A moment hierarchy for Mn₂₄ as a Möbius ladder with 12 rungs

All 24 sites are Mn³⁺ (s = 2). H = Σ J Sᵢ·Sⱼ over 36 bonds (model values, cm⁻¹):
J = 6 on the path 1–2–…–24, 1–13, 1–24, 2–14, 3–15, 4–16, 5–17, 6–18, 7–19, 8–20, 9–21, 10–22, 11–23, 12–24
It has 6.0×10¹⁶ states and 48 site symmetries. Enclose its ground-state energy E₀.

Bounds are rounded outwards (lower ones down, upper ones up), and μ is rounded up. Gaps and percentages come from the printed bounds.

Luttinger–Tisza. The matrix J has det(x − J) = x²(x + 6)(x − 6)²(x − 12)²(x − 18)(x² − 12x − 72)²(x² + 12x − 36)²(x⁴ + 24x³ + 72x² − 864x − 2592)². Its lowest eigenvalue is about −17.591 (2-fold), so J + μ ⪰ 0 for μ = 17.592. Then H + ½Σ μSᵢ² is a sum of squares, and E₀ ≥ −½Σ μ s(s+1) = −½(24×17.592×6) ≥ −1266.63. With s² instead, unentangled states have ⟨H⟩ ≥ −844.42.

Or split H into solvable pieces and their symmetry images, and add up the minima. S(A) sums the spins on the sites A:
  3 S₁·S(2,13,24) ≥ −3×2×(6 + 1) = −42 [24 images]
Pairs in several pieces get their full J: 2×3 = 6 on 1–2, 1–13 (and pairs equivalent by symmetry). So E₀ ≥ −24×42 = −1008. Luttinger–Tisza's optimum would make 3 S₁·S(2,13,24) ≈ −53, below its minimum.

Matrix-product states of spin 0 keeping 10, 30, 100 and 300 multiplets (58 s) certify E₀ ≤ −935.77, −954.51, −956.88 and −957.03. From below, minimize ⟨H⟩ over moments that obey ⟨O†O⟩ ≥ 0 for O in a growing span of operators, and two commutator conditions that any ground state meets. Quadratics are Sᵢ·Sⱼ, Sᵢ×Sⱼ and the symmetric traceless tensors SᵢᵃSⱼᵇ (also with i = j). Gaps are relative to the best trial energy, −957.03:
  the identity and the 24 spins, which is Luttinger–Tisza with the best μ (12 moments, <0.1 s): E₀ ≥ −1266.57, gap 32%
  + quadratics on the 36 bonds (105 moments, 0.2 s): E₀ ≥ −969.88, gap 1.3%
  + quadratics on 84 pairs within distance 2 (298 moments, 0.5 s): E₀ ≥ −967.04, gap 1.0%
  + quadratics on all 276 pairs (918 moments, 6 s): E₀ ≥ −963.74, gap 0.70%
  + ⟨[H, Sᵢ·Sⱼ×Sₖ]⟩ = 0 (918 moments, 5 s): E₀ ≥ −963.28, gap 0.65%
  + ⟨[O†, [H, O]]⟩ ≥ 0 (918 moments, 15 s): E₀ ≥ −962.02, gap 0.52%
  + Sᵢ(Sⱼ·Sₖ) and Sᵢ·Sⱼ×Sₖ on connected sites (2004 moments, 27 s): E₀ ≥ −958.57, gap 0.16%
So −39.941 ≤ E₀/24 ≤ −39.876. Entanglement gains at least −844.42 + 957.03 = 112.61 cm⁻¹, and the enclosure's width, 1.54, is 1.4% of that.

The quadratics gain 302.83 in reaching −963.74. That bound falls to −988.04 (8% of the gain lost) without Sᵢ·Sⱼ, falls to −1156.27 (64% of the gain lost) without Sᵢ×Sⱼ and falls to −963.84 (under 1% of the gain lost) without the tensors.

Uncertified mean ⟨Sᵢ·Sⱼ⟩ in the last relaxation (trial state in brackets), for 204 of the 276 pairs:
  distance 1: −4.35 (−4.34) on 24 pairs like 1–2, −4.61 (−4.60) on 12 pairs like 1–13
  distance 2: 3.13 (3.11) on 24 pairs like 1–3, 3.71 (3.71) on 24 pairs like 1–12
  distance 3: −2.41 (−2.39) on 24 pairs like 1–4, −3.13 (−3.11) on 24 pairs like 1–11
  distance 4: 1.62 (1.60) on 24 pairs like 1–5
  distance 5: −0.83 (−0.82) on 24 pairs like 1–6
  distance 6: −0.003 (−0.003) on 24 pairs like 1–7
The pieces' gap of 5.3% arises as the trial state's unrounded correlations give 3 S₁·S(2,13,24) ≈ −39.9 against −42.

With ⟨H⟩ at most the trial energy, quadratics and commutators certify that in any ground state ⟨Sᵢ·Sⱼ⟩, averaged over the 24 pairs like 1–2, is in [−4.42, −4.29], below the unentangled limit −4. Likewise S(S+1) ≤ 6.8, so the total spin is at most 2.